Ground-state bootstrap of an anharmonic well in a magnetic field

A spinless particle of unit mass and charge moves in ℝ², with ħ = 1, in a uniform field B = 1 across the plane. H = ½(p − A)² + V, with A = ½B(−y, x) and
  V = 0.5(x² + y²) + 0.25(x²y − y³/3) + 0.1(x² + y²)².
Bound the ground energy E₀ on both sides.

Bounds, including those on V and trial energies, are rounded outwards (lower ones down, upper ones up). Widths and growth factors come from the printed numbers, and keep two significant digits.

Expanded,
  H = 0.5p_x² + 0.5p_y² − 0.5xp_y + 0.5yp_x + 0.1x⁴ + 0.2x²y² + 0.1y⁴ + 0.25x²y − (1/12)y³ + 0.625x² + 0.625y².
Means are averaged over the symmetry x → −x with complex conjugation. The equations of motion are
  i[H, x] = p_x + 0.5y
  i[H, y] = p_y − 0.5x
  i[H, p_x] = 0.5p_y − 0.4x³ − 0.4xy² − 0.5xy − 1.25x
  i[H, p_y] = −0.5p_x − 0.4x²y − 0.4y³ − 0.25x² + 0.25y² − 1.25y
and stationarity gives
  O = x: ⟨p_x⟩ + 0.5⟨y⟩ = 0
  O = p_y: −0.5⟨p_x⟩ − 0.4⟨x²y⟩ − 0.4⟨y³⟩ − 0.25⟨x²⟩ + 0.25⟨y²⟩ − 1.25⟨y⟩ = 0
  O = xy: ⟨xp_y⟩ + ⟨yp_x⟩ − 0.5⟨x²⟩ + 0.5⟨y²⟩ = 0
  O = xp_x: ⟨p_x²⟩ + 0.5⟨xp_y⟩ + 0.5⟨yp_x⟩ − 0.4⟨x⁴⟩ − 0.4⟨x²y²⟩ − 0.5⟨x²y⟩ − 1.25⟨x²⟩ = 0
  O = yp_y: ⟨p_y²⟩ − 0.5⟨xp_y⟩ − 0.5⟨yp_x⟩ − 0.4⟨x²y²⟩ − 0.4⟨y⁴⟩ − 0.25⟨x²y⟩ + 0.25⟨y³⟩ − 1.25⟨y²⟩ = 0
No operator lowers the ground energy, so ⟨O†[H, O]⟩ ≥ 0:
  O = x − iy: −⟨xp_y⟩ + ⟨yp_x⟩ + 0.5⟨x²⟩ + 0.5⟨y²⟩ + 1 ≥ 0
  O = p_x + ip_y: −0.5⟨p_x²⟩ − 0.5⟨p_y²⟩ + 0.4⟨x³p_y⟩ − 0.4⟨x²yp_x⟩ + 0.4⟨xy²p_y⟩ − 0.4⟨y³p_x⟩ − 0.25⟨x²p_x⟩ + 0.5⟨xyp_y⟩ + 0.25⟨y²p_x⟩ + 1.25⟨xp_y⟩ − 1.25⟨yp_x⟩ + 0.8⟨x²⟩ + 0.8⟨y²⟩ + 1.25 ≥ 0
  O = p_x − ip_y: 0.5⟨p_x²⟩ + 0.5⟨p_y²⟩ − 0.4⟨x³p_y⟩ + 0.4⟨x²yp_x⟩ − 0.4⟨xy²p_y⟩ + 0.4⟨y³p_x⟩ + 0.25⟨x²p_x⟩ − 0.5⟨xyp_y⟩ − 0.25⟨y²p_x⟩ − 1.25⟨xp_y⟩ + 1.25⟨yp_x⟩ + 0.8⟨x²⟩ + 0.8⟨y²⟩ + 1.25 ≥ 0
  O = p_x − ix: −⟨p_x²⟩ + 0.5⟨xp_y⟩ − 0.5⟨yp_x⟩ − 0.4⟨x⁴⟩ − 0.4⟨x²y²⟩ − 0.5⟨x²y⟩ − 0.65⟨x²⟩ + 0.2⟨y²⟩ + 0.25⟨y⟩ + 1.125 ≥ 0
  O = p_y − iy: −⟨p_y²⟩ + 0.5⟨xp_y⟩ − 0.5⟨yp_x⟩ − 0.4⟨x²y²⟩ − 0.4⟨y⁴⟩ − 0.25⟨x²y⟩ + 0.25⟨y³⟩ + 0.2⟨x²⟩ − 0.65⟨y²⟩ − 0.25⟨y⟩ + 1.125 ≥ 0
Products of x and p are Weyl-ordered.

The lowest Landau level and V ≥ −0.001, which a sum of squares proves, give E₀ ≥ 0.499. With mixed moments, H equals 1.173 + v†Gv, where the positive pivots of G's Gaussian elimination show that it is a sum of squares:
  v = (ip_y, p_x, y², ixy, x², y, ix, 1), G = [0.5, 0.2, −0.033, 0, 0.033, 0.62, −0.25, 0; 0.2, 0.5, 0, −0.067, 0, 0.25, −0.62, 0; −0.033, 0, 0.1, −0.002, 0.091, −1/24, 0, −0.077; 0, −0.067, −0.002, 0.018, 0.002, 0, 0.083, 0; 0.033, 0, 0.091, 0.002, 0.1, 0.042, 0, −0.077; 0.62, 0.25, −1/24, 0, 0.042, 0.779, −0.31, 0.0005; −0.25, −0.62, 0, 0.083, 0, −0.31, 0.779, 0; 0, 0, −0.077, 0, −0.077, 0.0005, 0, 0.067], pivots ≈ 0.50, 0.42, 0.097, 0.0073, 0.0075, 0.0097, 0.0096, 0.0049
So E₀ ≥ 1.173.

By themselves, squares O†O with O above weight 2 add nothing, since their leading terms can't cancel. They count in the rows that impose both ⟨O†O⟩ ≥ 0 and ⟨O†[H, O]⟩ ≥ 0. The weights are 1 for x and y and 2 for each momentum. The table has the least and greatest ⟨H⟩ that the constraints allow, for all O up to a weight, from exactly checked semidefinite duals. The width between them is relative to E₀ − min V ≈ 1.24.

constraints | free moments | lower | upper | width | seconds
squares only | 16 | 1.187 | none | — | 0.01
both, weight 2 | 12 | 1.187 | 1.36 | 0.14 | 0.02
both, weight 3 | 26 | 1.24349 | 1.2466 | 0.0025 | 0.07
both, weight 4 | 42 | 1.24374333 | 1.2437494 | 4.9×10⁻⁶ | 0.3
both, weight 5 | 69 | 1.24374376 | 1.24374377 | 8.1×10⁻⁹ | 2

A trial state with 46 oscillator states a mode gives E₀ ≤ 1.24374377. With constraints left out at weight 3, each bound's distance from the opposite end of the best interval, [1.24374376, 1.24374377], grows by the factor in brackets:

restriction | lower | upper
momenta appear in no product | 1.2416 (×8.4) | 1.336 (×32)
no O above weight 2 mixes variables | 1.2413 (×9.6) | 1.256 (×4.3)
⟨O†[H, O]⟩ ≥ 0 only to weight 2, stationarity kept | 1.187 (×220) | 1.36 (×41)
⟨O†O⟩ only to weight 2 | 1.187 (×220) | 1.36 (×41)

With ⟨H⟩ at most the trial state's energy, the constraints bound other means, beside uncertified values.

mean of | certified at weight 3 | an optimum with squares only
L = xp_y − yp_x | [0.00104, 0.00191] | 0.0013
x² + y² | [0.7450, 0.7466] | 0.80
y | [−0.0008, 0.0009] | 0 within 10⁻⁴
x² − y² | [−0.0009, 0.0012] | 0 within 10⁻⁴
(x² + y²)² | [1.0745, 1.0841] | 0.64

The trial states (x + iy)ᵐ exp(−(x² + y²)/4v) have energies
  m = 0: 0.25/v + 1.25v + 0.8v² ≤ 1.248 at v = 0.37
  m = 1: 0.5/v − 0.5 + 2.5v + 2.4v² ≤ 2.098 at v = 0.35
At B = 0, weight 3 and a trial state put the ground energy in [1.14750, 1.14792], so the diamagnetic shift is in [0.095823, 0.096244]. In other fields, at weight 3:

B | E₀ | ⟨xp_y − yp_x⟩
0.5 | [1.1721, 1.1760] | [−0.0005, 0.0025]
1.5 | [1.3555, 1.3578] | [0.0011, 0.0035]
2 | [1.5003, 1.5019] | [0.0016, 0.0036]